Free energy of the three-state Potts antiferromagnet on a two-dimensional net with coordination 2, 4 and 5

The infinite net has sites A, B, C and D in each cell (x,y). The bonds are A–B, A–C, A–C(0,−1), A–D, A–D(0,−1), B–C, B–C(−1,0), B–C(0,−1) and their translates, where a bare letter means cell 0. Each site has one of the colours a, b, c, and δᵢⱼ is 1 for equal colours and 0 otherwise. The Boltzmann weight has a factor (1/2)^δᵢⱼ for each bond. Z sums these weights on a box of N sites with free boundaries. Bound p = lim (ln Z)/N, which is −βf per site.

Bounds are rounded outwards (lower ones down, upper ones up). Gaps and percentages come from the printed numbers.

The best product state found is uniform. By Gibbs–Bogoliubov, p is at least any state's entropy plus its mean log weight, here ln 3 + (2/3) ln(1/2), so p ≥ 0.6365.

Order the sites by y, then x, then letter, and write the weight as a product of one factor W per site, which depends on that site and on a few earlier ones, its shield. Summing over the last site turns its W into a number R(shield), and so on backwards, so each site multiplies Z by between min R and max R. Moving a positive factor from some sites in one W to their translates in another leaves p unchanged, and can make R more even. Each site is numbered 0, and its shield 1, 2, … is the first k of its list, but always includes those before the semicolon, with which it interacts.
A: D(0,−1), C(0,−1); C(−1,0), C(1,−1), D(1,−1), D(−1,0), C(2,−1)
B: A, C(−1,0), C(0,−1); C(1,−1), D(1,−1), C(2,−1), D(−1,0)
C: B, A; C(1,−1), D(1,−1), C(−1,0), C(2,−1), D(−1,0)
D: A; C, C(−1,0), D(−1,0), C(1,−1), D(1,−1), C(2,−1)
Shield states are listed up to permuting the colours.

With nothing moved, only the sites that interact with site 0 matter.
A: W = (1/2)^(δ₀₁ + δ₀₂), so R(aa) = 1/4 + 2 = 9/4, R(ab) = 2×1/2 + 1 = 2.
B: W = (1/2)^(δ₀₁ + δ₀₂ + δ₀₃), so R(aaa) = 1/8 + 2 = 17/8, R(aab) = R(aba) = R(abb) = 1/4 + 1/2 + 1 = 7/4, R(abc) = 3×1/2 = 3/2.
C: W = (1/2)^(δ₀₁ + δ₀₂), so R(aa) = 1/4 + 2 = 9/4, R(ab) = 2×1/2 + 1 = 2.
D: W = (1/2)^δ₀₁, and R = 1/2 + 2 = 5/2 always.
Hence 2 × 3/2 × 2 × 5/2 ≤ e^(4p) ≤ 9/4 × 17/8 × 9/4 × 5/2, and 0.677 ≤ p ≤ 0.823.

At k = 1, move factors from 1,3 of B to 0,2 of A and 1,2 of C to 0,1 of B.
A: W = (1/2)^(δ₀₁ + δ₀₂) · (6/5)^δ₀₂, so R(aa) = 3/10 + 2 = 23/10, R(ab) = 1/2 + 3/5 + 1 = 21/10.
B: W = (1/2)^(δ₀₁ + δ₀₂ + δ₀₃) · (5/6)^δ₁₃ · (9/8)^δ₀₁, so R(aaa) = 15/128 + 2×5/6 = 685/384, R(aab) = 9/32 + 1/2 + 1 = 57/32, R(aba) = 15/64 + 5/12 + 5/6 = 95/64, R(abb) = 9/16 + 1/4 + 1 = 29/16, R(abc) = 9/16 + 2×1/2 = 25/16.
C: W = (1/2)^(δ₀₁ + δ₀₂) · (8/9)^δ₁₂, and R = 2/9 + 2×8/9 = 2 always.
D: W = (1/2)^δ₀₁, and R = 1/2 + 2 = 5/2 always.
Hence 21/10 × 95/64 × 2 × 5/2 ≤ e^(4p) ≤ 23/10 × 29/16 × 2 × 5/2, and 0.686 ≤ p ≤ 0.760.

At k = 2, move factors from 1,2 of A to 0,2 of D; 1,3 of B to 0,2 of A; 1,2 of C to 0,1 of B and 1,2 of D to 2,0 of C.
A: W = (1/2)^(δ₀₁ + δ₀₂) · (9/10)^δ₁₂ · (8/7)^δ₀₂, so R(aa) = 9/35 + 2×9/10 = 72/35, R(ab) = 1/2 + 4/7 + 1 = 29/14.
B: W = (1/2)^(δ₀₁ + δ₀₂ + δ₀₃) · (7/8)^δ₁₃ · (9/8)^δ₀₁, so R(aaa) = 63/512 + 2×7/8 = 959/512, R(aab) = 9/32 + 1/2 + 1 = 57/32, R(aba) = 63/256 + 7/16 + 7/8 = 399/256, R(abb) = 9/16 + 1/4 + 1 = 29/16, R(abc) = 9/16 + 2×1/2 = 25/16.
C: W = (1/2)^(δ₀₁ + δ₀₂) · (8/9)^δ₁₂ · (41/42)^δ₀₂, so R(aa) = 41/189 + 2×8/9 = 377/189, R(ab) = 1/2 + 41/84 + 1 = 167/84.
D: W = (1/2)^δ₀₁ · (10/9)^δ₀₂ · (42/41)^δ₁₂, so R(aa) = 70/123 + 2×42/41 = 322/123, R(ab) = 1/2 + 10/9 + 1 = 47/18.
Hence 72/35 × 399/256 × 167/84 × 47/18 ≤ e^(4p) ≤ 29/14 × 959/512 × 377/189 × 322/123, and 0.703 ≤ p ≤ 0.753.

At k = 3, move factors from 2,3 of A to 3,0 of C; 1,2 of A to 0,2 of D; 1,2 of B to 0,3 of A; 1,3 of B to 0,2 of A; 2,3 of B to 0,3 of C; 1,2 of C to 0,1 of B and 1,2 of D to 2,0 of C.
A: W = (1/2)^(δ₀₁ + δ₀₂) · (45/44)^δ₂₃ · (19/21)^(−δ₀₂ − δ₀₃ + δ₁₂), so R(aaa) = 0.283 + 2×0.925 = 2.133, R(aab) = 0.250 + 1 + 0.905 = 2.155, R(aba) = 2×0.5526 + 1 ≈ 2.105, R(abb) = 0.511 + 0.625 + 1.023 = 2.159, R(abc) = 0.500 + 0.553 + 1.105 = 2.158.
B: W = (1/2)^(δ₀₁ + δ₀₂ + δ₀₃) · (19/21)^(δ₁₂ + δ₁₃) · (8/9)^δ₂₃ · (28/25)^δ₀₁, so R(aaa) = 0.1019 + 2×0.7276 ≈ 1.557, R(aab) = R(aba) = 0.253 + 0.452 + 0.905 = 1.610, R(abb) = 0.498 + 0.222 + 0.889 = 1.609, R(abc) = 0.560 + 2×0.500 = 1.560.
C: W = (1/2)^(δ₀₁ + δ₀₂) · (44/45)^δ₀₃ · (9/8)^δ₀₃ · (25/28)^δ₁₂ · (46/47)^δ₀₂, so R(aaa) = 0.240 + 2×0.893 = 2.026, R(aab) = 0.218 + 0.982 + 0.893 = 2.093, R(aba) = 0.550 + 0.489 + 1 = 2.039, R(abb) = 0.500 + 0.538 + 1 = 2.038, R(abc) = 0.500 + 0.489 + 1.100 = 2.089.
D: W = (1/2)^δ₀₁ · (21/19)^δ₀₂ · (47/46)^δ₁₂, so R(aaa) = R(aab) = 0.5646 + 2×1.0217 = 2.608, R(aba) = R(abb) = R(abc) = 0.500 + 1.105 + 1 = 2.605.
Hence, rounding outwards, 2.105 × 1.557 × 2.026 × 2.605 ≤ e^(4p) ≤ 2.159 × 1.611 × 2.094 × 2.609, and 0.712 ≤ p ≤ 0.737.

Next, arbitrary moved factors are optimized for each side separately, the lower one by a local search. The upper bound is then the Markov entropy decomposition, which replaces the entropy per site by that of a site given its shield. Gaps are relative to Δ = p − 0.6365, the gain over uniformly random states, which is 0.0906 at the midpoint of the best bounds.
k | shield states | p ≥ | p ≤ | gap/Δ | time
1 | 10 | 0.695 | 0.759 | 71% | 0.08 s
2 | 11 | 0.704 | 0.744 | 44% | 0.08 s
3 | 20 | 0.720 | 0.733 | 14% | 0.09 s
4 | 56 | 0.7252 | 0.7290 | 4.2% | 0.1 s
5 | 164 | 0.7265 | 0.7278 | 1.4% | 0.1 s
6 | 488 | 0.7266 | 0.7278 | 1.3% | 0.3 s
7 | 1,460 | 0.72701 | 0.72727 | 0.29% | 3 s

The Bethe approximation, 0.7340, lies 7.4% of Δ above the best upper bound. At k = 6, the upper bound is 0.823 with nothing moved, no better with one-site factors, 0.7318 with pairs, 0.7279 with triples and 0.7278 with four-site factors, as with all factors.

The local distribution that attains the k = 7 upper bound has, uncertified, ⟨δᵢⱼ⟩ = 0.211, against 0.333 in the product state. With the weight (1/2)^(δᵢⱼ) changed to w^(δᵢⱼ), w = 10/21 gives p ≤ 0.70698 and w = 21/40 gives p ≤ 0.74824. As p is convex in ln w, with slope 2⟨δᵢⱼ⟩, chords to p ≥ 0.72701 prove 0.205 ≤ ⟨δᵢⱼ⟩ ≤ 0.218, averaged over bonds. For the entropy s = p − 2⟨δᵢⱼ⟩ ln(1/2) that means 1.011 ≤ s ≤ 1.030, out of ln 3 = 1.099.